Free energy of the spin-½ Heisenberg ferromagnet on the hyperkagome lattice with two types of bond at T = 4

The infinite hyperkagome lattice has sites A to F in each cell (x,y,z). With a bare letter meaning cell 0, the bonds of type 1 are the translates of A–B(1,0,0), A–C, A–D, A–F(0,0,−1), B–C, B–E, B–F(−1,0,−1), C–D and C–E; those of type 2 are the translates of D–E(0,−1,0), D–F and E–F(0,1,0). Each site has Pauli matrices σ = (X, Y, Z), and H is the sum of −σᵢ·σⱼ over bonds of type 1 and −(1/2) σᵢ·σⱼ over bonds of type 2. Bound f = −T ln tr e^(−H/T) per site.

Bounds are rounded outwards (lower ones down, upper ones up). Gaps and their scale Δ come from the printed numbers, and Δ is rounded up.

Cover the lattice with copies of a tile of N sites. The product of their Gibbs states gives Nf ≤ −T ln tr e^(−H_tile/T) + ⟨cut bonds⟩ (Gibbs–Bogoliubov).

The tile 1 = F(0,0,−1), 2 = A, 3 = B, 4 = C, 5 = D, 6 = E has these levels.
total spin 0: the characteristic polynomial has the factor E³ − 7E² − 5E + 43, and the levels are −2.419, 2.612, 5, 6.806, 9
total spin 1: −4.136, −2.129, 0.296, 1, 2.009, 4.445, 5, 7, 7.515
total spin 2: the characteristic polynomial has the factor E⁴ + 6E³ − 12E² − 70E + 43, and the levels are −5.737, −4.052, −1, 0.575, 3.214
total spin 3: −7
With them unrounded, the trace is 7e^(7/4) + 5e^(1.43) + 3e^(1.03) + 5e^(1.01) + e^(0.60) + … ≈ 114.26, and the cut bonds average zero, so f ≤ −3.1589.

These are the bounds from the tiles found to keep the most squared coupling, with times that leave out that search.
N | bonds kept | f ≤ | time
6 | 7 of 12 | −3.1589 | 0.02 s
12 | 16 of 24 | −3.2140 | 2 s

Now order the sites by z, then y, then x, then letter. Give each a shield, a few earlier sites, and let h be its bonds to earlier sites. By strong subadditivity, f is at least the mean over sites of ⟨h⟩ − T[S(site and shield) − S(shield)]. Each term alone is at least −T ln λmax(R), where R is e^(−h/T) traced over the site.
A has the earlier neighbour F(0,0,−1), and R = 2.162. Its shield then grows by E(0,−1,0), A(−1,0,0), F(−1,0,−1), F(1,0,−1).
B has the earlier neighbours A(−1,0,0), F(−1,0,−1), and R has eigenvalues 2.000, 2.444 (×3). Its shield then grows by A, E(0,−1,0), F(0,1,−1).
C has the earlier neighbours B, A, and R has eigenvalues 2.000, 2.444 (×3). Its shield then grows by E(0,−1,0), F(0,1,−1), F(−1,1,−1).
D has the earlier neighbours C, A, E(0,−1,0), and R has eigenvalues 2.043 (×2), 2.254 (×2), 2.612 (×4). Its shield then grows by F(−1,0,0), E(1,−1,0).
E has the earlier neighbours C, B, and R has eigenvalues 2.000, 2.444 (×3). Its shield then grows by F(0,1,−1), F(−1,1,−1), E(−1,0,0).
F has the earlier neighbours D, E(0,−1,0), and R has eigenvalues 2.000, 2.116 (×3). Its shield then grows by F(−1,0,0), E(1,−1,0), F(−1,−1,0).
So −(2/3) ln(2.162 × 2.444 × 2.444 × 2.612 × 2.444 × 2.116) gives f ≥ −3.45. The Markov entropy decomposition instead minimizes that mean over density matrices that agree wherever their images under H's symmetries overlap, with shields grown to k sites. Its gap to the best tiling's f ≤ −3.2140 is given relative to Δ = 0.559, the most that the best lower bound lets f lie below −T ln 2.
k | unknown averages | f ≥ | gap/Δ | time
1 | 10 | −3.3877 | 31% | 0.5 s
2 | 11 | −3.3810 | 30% | 0.5 s
3 | 41 | −3.3380 | 22% | 0.5 s
4 | 132 | −3.3312 | 21% | 1 s
5 | 548 | −3.3309 | 21% | 4 s

These are some uncertified averages in the density matrices that attain those bounds, with a dash where none of them holds the sites.
average | k = 1 | k = 2 | k = 5
⟨XX⟩ on A, B(1,0,0) | 0.241 | 0.239 | 0.206
⟨XX⟩ on A, D | 0.217 | 0.217 | 0.210
⟨XX⟩ on D, E(0,−1,0) | 0.162 | 0.143 | 0.116
⟨ZZ⟩ on A, E(0,−1,0) | 0.267 | 0.059 | 0.033
⟨ZZ⟩ on F(0,0,−1), E(0,−1,0) | – | 0.132 | 0.011
⟨ZZ⟩ on B, A | 0.333 | 0.333 | 0.062
⟨ZZ⟩ on C, E(0,−1,0) | 0.267 | 0.279 | 0.033

For comparison, the high-temperature series −T ln 2 − (39/16)T⁻¹ + (761/128)T⁻³ is no bound. It is set beside the bounds on f here.
T | k = 4 ≥ | tiles ≤ | series
16 | −11.242 | −11.213 | −11.241
8 | −5.843 | −5.785 | −5.838
4 | −3.332 | −3.214 | −3.289
2 | −2.311 | −2.091 | −1.862
1 | −1.958 | −1.639 | 2.815